Temple's inequality by Wick ordering in three dimensions

(a) A particle in three dimensions has H = −∇² + V with V = y⁴/2 + z⁴/10 + x² − xz + yz/10 + z² (ħ²/2m = 1). E₀ is its lowest energy. Enclose E₀ from the mean and variance of H in a Gaussian.
(b) As in (a), with V = y⁴/2 + z⁴/4 + x² − xz + yz/10 + z².
(c) As in (a), with V = y⁴/2 + z⁴ + x² − xz + yz/10 + z².

Bounds are rounded outwards (lower ones down, upper ones up), and energy variances are rounded up. Gaps and percentages come from the rounded numbers as printed.

(a) The ground state is unchanged by every reversal of coordinates that keeps V; let E₁ be the next such level. With V₀ = 9x²/16 + 9y²/16 + 9z²/16,
  V − V₀ = (1/2)(y² − z²/5 − 9/16)² + (2/25)(z² − 55/32)² + (1/5)(yz + 1/4)² + (7/16)(x − 8z/7)² + z²/35 − 521/1280
V₀'s first such excited state is the one that grows as x² times its Gaussian, at 3/4 + 3/4 + 3/4 + 3/2 + 3/2 = 21/4, so E₁ ≥ 21/4 − 521/1280 > 24/5 = ρ. If E₁ ≥ ρ, then (H − E₀)(H − ρ) ≥ 0, so a state of mean energy η < ρ and variance σ² gives Temple's bounds η − σ²/(ρ − η) ≤ E₀ ≤ η.

If a Gaussian φ² gives x the variance α, the Wick powers :x²: = x² − α, :x³: = x³ − 3αx and :x⁴: = x⁴ − 6αx² + 3α² are orthogonal, with ⟨(:xⁿ:)²⟩ = n!αⁿ. Mixed powers are their products. In them, the constant term of Hφ/φ is η and the rest gives σ².

Take φ = e^(−x²/2 − y²/2 − z²/2), with variances (1/2, 1/2, 1/2). Then
  Hφ/φ = y⁴/2 + z⁴/10 − xz − y² + yz/10 + 3
    = (1/2):y⁴: + (1/10):z⁴: − :xz: + (1/2):y²: + (1/10):yz: + (3/10):z²: + 59/20
  σ² = (1/2)²(3/2) + (1/10)²(3/2) + (1/4) + (1/2)²(1/2) + (1/10)²(1/4) + (3/10)²(1/2) ≤ 0.813
with 46% of that from :y⁴:. So η = 59/20 and E₀ ≥ 59/20 − 0.813/(24/5 − 59/20) = 9289/3700 > 2.510.

Take φ = e^(−x²/2 − 5y²/8 − 5z²/8), with variances (1/2, 2/5, 2/5). Then
  Hφ/φ = y⁴/2 + z⁴/10 − xz − 25y²/16 + yz/10 − 9z²/16 + 7/2
    = (1/2):y⁴: + (1/10):z⁴: − :xz: − (29/80):y²: + (1/10):yz: − (129/400):z²: + 1469/500
  σ² = (1/2)²(384/625) + (1/10)²(384/625) + (1/5) + (29/80)²(8/25) + (1/10)²(4/25) + (129/400)²(8/25) ≤ 0.437
with 46% of that from :xz:. So η = 1469/500 and E₀ ≥ 1469/500 − 0.437/(24/5 − 1469/500) = 66231/24500 > 2.703.

So 2.703 ≤ E₀ ≤ 2.938, a gap of 8.2% of the zero-point energy. Numerically (uncertified) E₀ ≈ 2.8505. On the same scale the lower bounds 2.510 and 2.703 miss it by 12% and 5.2%, and the upper bounds 2.950 and 2.938 by 3.5% and 3.1%.

(b) With V₀ = 9x²/16 + 9y²/16 + 9z²/16,
  V − V₀ = (1/2)(y² − z²/4 − 9/16)² + (7/32)(z² − 29/28)² + (1/4)(yz + 1/5)² + (7/16)(x − 8z/7)² + 5z²/28 − 141/350
V₀'s first such excited state is the one that grows as x² times its Gaussian, at 3/4 + 3/4 + 3/4 + 3/2 + 3/2 = 21/4, so E₁ ≥ 21/4 − 141/350 > 24/5 = ρ.

Take φ = e^(−x²/2 − y²/2 − z²/2), with variances (1/2, 1/2, 1/2). Then
  Hφ/φ = y⁴/2 + z⁴/4 − xz − y² + yz/10 + 3
    = (1/2):y⁴: + (1/4):z⁴: − :xz: + (1/2):y²: + (1/10):yz: + (3/4):z²: + 49/16
  σ² = (1/2)²(3/2) + (1/4)²(3/2) + (1/4) + (1/2)²(1/2) + (1/10)²(1/4) + (3/4)²(1/2) ≤ 1.13
with 33% of that from :y⁴:. So η = 49/16 and E₀ ≥ 49/16 − 1.13/(24/5 − 49/16) = 26823/11120 > 2.412.

Take φ = e^(−x²/2 − 2y²/3 − 2z²/3), with variances (1/2, 3/8, 3/8). Then
  Hφ/φ = y⁴/2 + z⁴/4 − xz − 16y²/9 + yz/10 − 7z²/9 + 11/3
    = (1/2):y⁴: + (1/4):z⁴: − :xz: − (47/72):y²: + (1/10):yz: − (31/144):z²: + 2323/768
  σ² = (1/2)²(243/512) + (1/4)²(243/512) + (3/16) + (47/72)²(9/32) + (1/10)²(9/64) + (31/144)²(9/32) ≤ 0.471
with 40% of that from :xz:. So η = 2323/768 and E₀ ≥ 2323/768 − 0.471/(24/5 − 2323/768) > 2.759.

So 2.759 ≤ E₀ ≤ 3.025, a gap of 9.1% of the zero-point energy. Numerically (uncertified) E₀ ≈ 2.9366. On the same scale the lower bounds 2.412 and 2.759 miss it by 18% and 6.0%, and the upper bounds 3.063 and 3.025 by 4.3% and 3.0%.

(c) With V₀ = 16x²/25 + 16y²/25 + z²,
  V − V₀ = (1/2)(y² − z²/5 − 16/25)² + (49/50)(z² − 116/245)² + (1/5)(yz + 1/4)² + (9/25)(x − 25z/18)² + 19z²/180 − 1713/3920
V₀'s first such excited state is the one that grows as x² times its Gaussian, at 4/5 + 4/5 + 1 + 8/5 + 8/5 = 29/5, so E₁ ≥ 29/5 − 1713/3920 > 53/10 = ρ.

Take φ = e^(−x²/2 − y²/2 − z²), with variances (1/2, 1/2, 1/4). Then
  Hφ/φ = y⁴/2 + z⁴ − xz − y² + yz/10 − 3z² + 4
    = (1/2):y⁴: + :z⁴: − :xz: + (1/2):y²: + (1/10):yz: − (3/2):z²: + 53/16
  σ² = (1/2)²(3/2) + (3/32) + (1/8) + (1/2)²(1/2) + (1/10)²(1/8) + (3/2)²(1/8) ≤ 1.01
with 37% of that from :y⁴:. So η = 53/16 and E₀ ≥ 53/16 − 1.01/(53/10 − 53/16) = 35671/12720 > 2.804.

Take φ = e^(−x²/2 − 5y²/8 − 7z²/8), with variances (1/2, 2/5, 2/7). Then
  Hφ/φ = y⁴/2 + z⁴ − xz − 25y²/16 + yz/10 − 33z²/16 + 4
    = (1/2):y⁴: + :z⁴: − :xz: − (29/80):y²: + (1/10):yz: − (39/112):z²: + 8013/2450
  σ² = (1/2)²(384/625) + (384/2401) + (1/7) + (29/80)²(8/25) + (1/10)²(4/35) + (39/112)²(8/49) ≤ 0.52
with 31% of that from :z⁴:. So η = 8013/2450 and E₀ ≥ 8013/2450 − 0.52/(53/10 − 8013/2450) > 3.014.

So 3.014 ≤ E₀ ≤ 3.271, a gap of 8.0% of the zero-point energy. Numerically (uncertified) E₀ ≈ 3.2039. On the same scale the lower bounds 2.804 and 3.014 miss it by 12% and 5.9%, and the upper bounds 3.313 and 3.271 by 3.4% and 2.1%.